Moment hierarchy for the mixed-spin (3/2, 1/2) Heisenberg model on the kagome lattice with centred hexagons, J = (1, −0.6)

Spins 3/2 (A sites) and 1/2 (B sites) sit on the infinite kagome lattice with centred hexagons. Its 2D cell has four sites (A1 to A3, B), and A2(0,1) is A2 shifted by (0,1) cells. Each cell's twelve bonds form two symmetry classes:
class 1, J₁ = 1: A1–A2, A1–A2(0,1), A1–A3, A1–A3(−1,1), A2–A3, A2–A3(−1,0) (making a connected net)
class 2, J₂ = −0.6: A1–B, A1–B(−1,0), A2–B(−1,0), A2–B(0,−1), A3–B, A3–B(0,−1) (spokes, making a connected net)
H = Σ J Sᵢ·Sⱼ counts each bond once, with ħ = 1. Bound the ground-state energy per site, e.

Bounds and proved ranges are rounded outwards (lower ends down, upper ends up), and a tiny safety margin can shift even round values. Gaps and percentages come from the printed numbers.

Let c₁, c₂ be the means of ⟨S·S⟩ over each class. Then e = 1.5 c₁ − 0.9 c₂. Adding angular momenta shows −c₂ ≥ −3/4 on a bond and 3c₁ ≥ −21/4 on a triangle (A1, A2, A3). Multiplying by 0.9 and 0.5 and summing gives e ≥ −3.3000.

Any state bounds e from above. These repeat a unit along the given cell vectors, perhaps with commuting or disjoint gates on top, so that interval arithmetic can evaluate them on the infinite lattice.
optimized unit | repeated by | e ≤
twelve unentangled spins | (1,1) (1,−2) | −2.025 + 10⁻⁶
twelve spins with 36 commuting gates exp(−iθSᶻSᶻ), one a bond, in local axes | (1,1) (1,−2) | −2.2908
one 9-site, one 8-site, one 5-site and two 1-site clusters | (3,−3) (1,1) | −2.2320
one 9-site, one 8-site, one 5-site and two 1-site clusters joined by six 2-site gates | (3,−3) (1,1) | −2.2997

The matrix ⟨P†Q⟩ over any list of operators is positive semidefinite in every state. A ground state averaged over symmetries keeps its energy, so entries can be equated under translations and 12 point operations, and many vanish or coincide by spin symmetries and time reversal. Optimizing over the remaining entries, or moments, is a semidefinite program, whose dual certificate is verified in interval arithmetic. Lists are centred on A1 and B, with 1 included, and reach is the sum of an operator's sites' distances from the centre, in bonds. For example, with A1, A2, B as sites 0 to 2, the matrix's real part, summed over components, includes
P \ Q | S₀ | S₁ | S₂ | iS₀×S₁ | iS₀×S₂
S₀ | 15/4 | c₁ | c₂ | −c₁ | −c₂
S₁ | c₁ | 15/4 | ⟨S₁·S₂⟩ | c₁ | 0
S₂ | c₂ | ⟨S₁·S₂⟩ | 3/4 | 0 | c₂
iS₀×S₁ | −c₁ | c₁ | 0 | 225/16 − c₁ − ⟨(S₀·S₁)²⟩ | (15/4)⟨S₁·S₂⟩ − Re⟨(S₀·S₁)(S₀·S₂)⟩
iS₀×S₂ | −c₂ | 0 | c₂ | (15/4)⟨S₁·S₂⟩ − Re⟨(S₀·S₁)(S₀·S₂)⟩ | 15/8 − (1/2)c₂

rung | operators added (how many at each centre) | moments | e ≥ | relative gap to −2.2997 | uncertified c₁, c₂ | seconds
1 | Sᵢ to reach 1 (7+7) | 7 | −3.5672 | 55% | −1.88, 0.84 | <0.1
2 | Sᵢ to reach 4 (61+61) | 58 | −3.5672 | 55% | −1.88, 0.84 | <0.1
3 | Sᵢ·Sⱼ on bonds to reach 4 (42+42) | 139 | −3.1501 | 37% | −1.88, 0.38 | <0.1
4 | Sᵢ×Sⱼ on bonds to reach 5 (72+72) | 411 | −2.6161 | 14% | −1.54, 0.35 | 0.5
5 | rank-2 SᵢSⱼ on bonds to reach 4 (42+42) | 411 | −2.6161 | 14% | −1.54, 0.35 | 0.5
6 | products of spins two steps apart to reach 2 (63+63) | 907 | −2.5605 | 11% | −1.53, 0.30 | 1
7 | three-spin products to reach 2 (60+60) | 1360 | −2.5188 | 9.5% | −1.49, 0.32 | 2
8 | Sᵢ·Sⱼ on bonds to reach 5 (72+72); Sᵢ×Sⱼ on bonds to reach 6 (90+90); rank-2 SᵢSⱼ on bonds to reach 5 (72+72); products of spins two steps apart to reach 5 (369+369); three-spin products to reach 3 (156+156) | 4437 | −2.4878 | 8.2% | −1.47, 0.31 | 46
Rank 2 is the symmetric traceless part of the tensor product, and pairs two steps apart get all three products. Three-spin products live on connected triples, as Sᵢ(Sⱼ·Sₖ) and Sᵢ·(Sⱼ×Sₖ). The levels of a triangle require 3c₁ ≥ −5.25, but rungs 1, 2 and 3 have −5.64, −5.64 and −5.64. Rung 4 has −4.62.

Starting from rung 7's −2.5188, each group of operators is either dropped or extended by one shell, and the extensions' gains were used to choose rung 8:
operators | e ≥ if dropped | next reach (how many) | moments | e ≥ if extended
Sᵢ | −2.5768 | 5 (91+91) | 1729 | −2.5178
Sᵢ·Sⱼ on bonds | −2.5417 | 5 (72+72) | 1501 | −2.5180
Sᵢ×Sⱼ on bonds | −2.5920 | 6 (90+90) | 1526 | −2.5178
rank-2 SᵢSⱼ on bonds | −2.5188 | 5 (72+72) | 1501 | −2.5188
products of spins two steps apart | −2.5426 | 3 (135+135) | 1762 | −2.5139
three-spin products | −2.5605 | 3 (156+156) | 2283 | −2.5025
Dropping Sᵢ×Sⱼ on bonds costs most, 0.0732 or 33% of that rung's gap. Of the extensions that were run, that of three-spin products gains most, 0.0163 or 7.4% of that rung's gap. Adding Sᵢ·Sⱼ on bonds gained 0.4171 at first, but only 0.0229 of that is lost by dropping them now.

Rung 8 raises the −3.3000 worked out above to −2.4878, with a separate certificate that isn't printed. So −2.4878 ≤ e ≤ −2.2997, which is 0.2747 to 0.4628 below the unentangled state's −2.025. Minimizing and maximizing a mean under rung 7 and e ≤ −2.2997 bounds it too.
symmetry-averaged mean | rung 8, uncertified | best trial state | proved range
c₁ | −1.470 | −1.331 | −1.514 to −1.297 (valid, but the solve stopped short)
c₂ | 0.315 | 0.336 | 0.032 to 0.393
S·S on A1–A2(1,0) (2 steps) | 1.456 | not run | −0.732 to 2.227
S·S on A1–B(0,−1) (2 steps) | −0.679 | not run | −0.834 to 0.103
S·S on A1–A2(−1,0) (3 steps) | −0.884 | not run | −1.443 to 1.037
S·S on A1–B(0,1) (3 steps) | 0.331 | not run | −0.221 to 0.531
S·S on A1–A1(1,1) (4 steps) | 1.620 | not run | not run

At other values of J₂, rung 7 and a state with commuting gates, its repeating unit and angles chosen afresh for each row, give these bounds, beside the rung's uncertified means:
J₂ | e ≥ | e ≤ | relative gap | c₁ | c₂ | S·S on A1–A2(1,0)
−1.2 | −2.8164 | −2.6084 | 8.0% | −1.47 | 0.34 | 1.72
−1 | −2.7151 | −2.5021 | 8.5% | −1.48 | 0.33 | 1.66
−0.8 | −2.6157 | −2.3963 | 9.2% | −1.48 | 0.33 | 1.58
−0.4 | −2.4256 | −2.1858 | 11% | −1.50 | 0.30 | 1.32
−0.2 | −2.3380 | −2.0813 | 12% | −1.50 | 0.28 | 1.11
0.2 | −2.3410 | −2.0863 | 12% | −1.50 | −0.31 | 1.14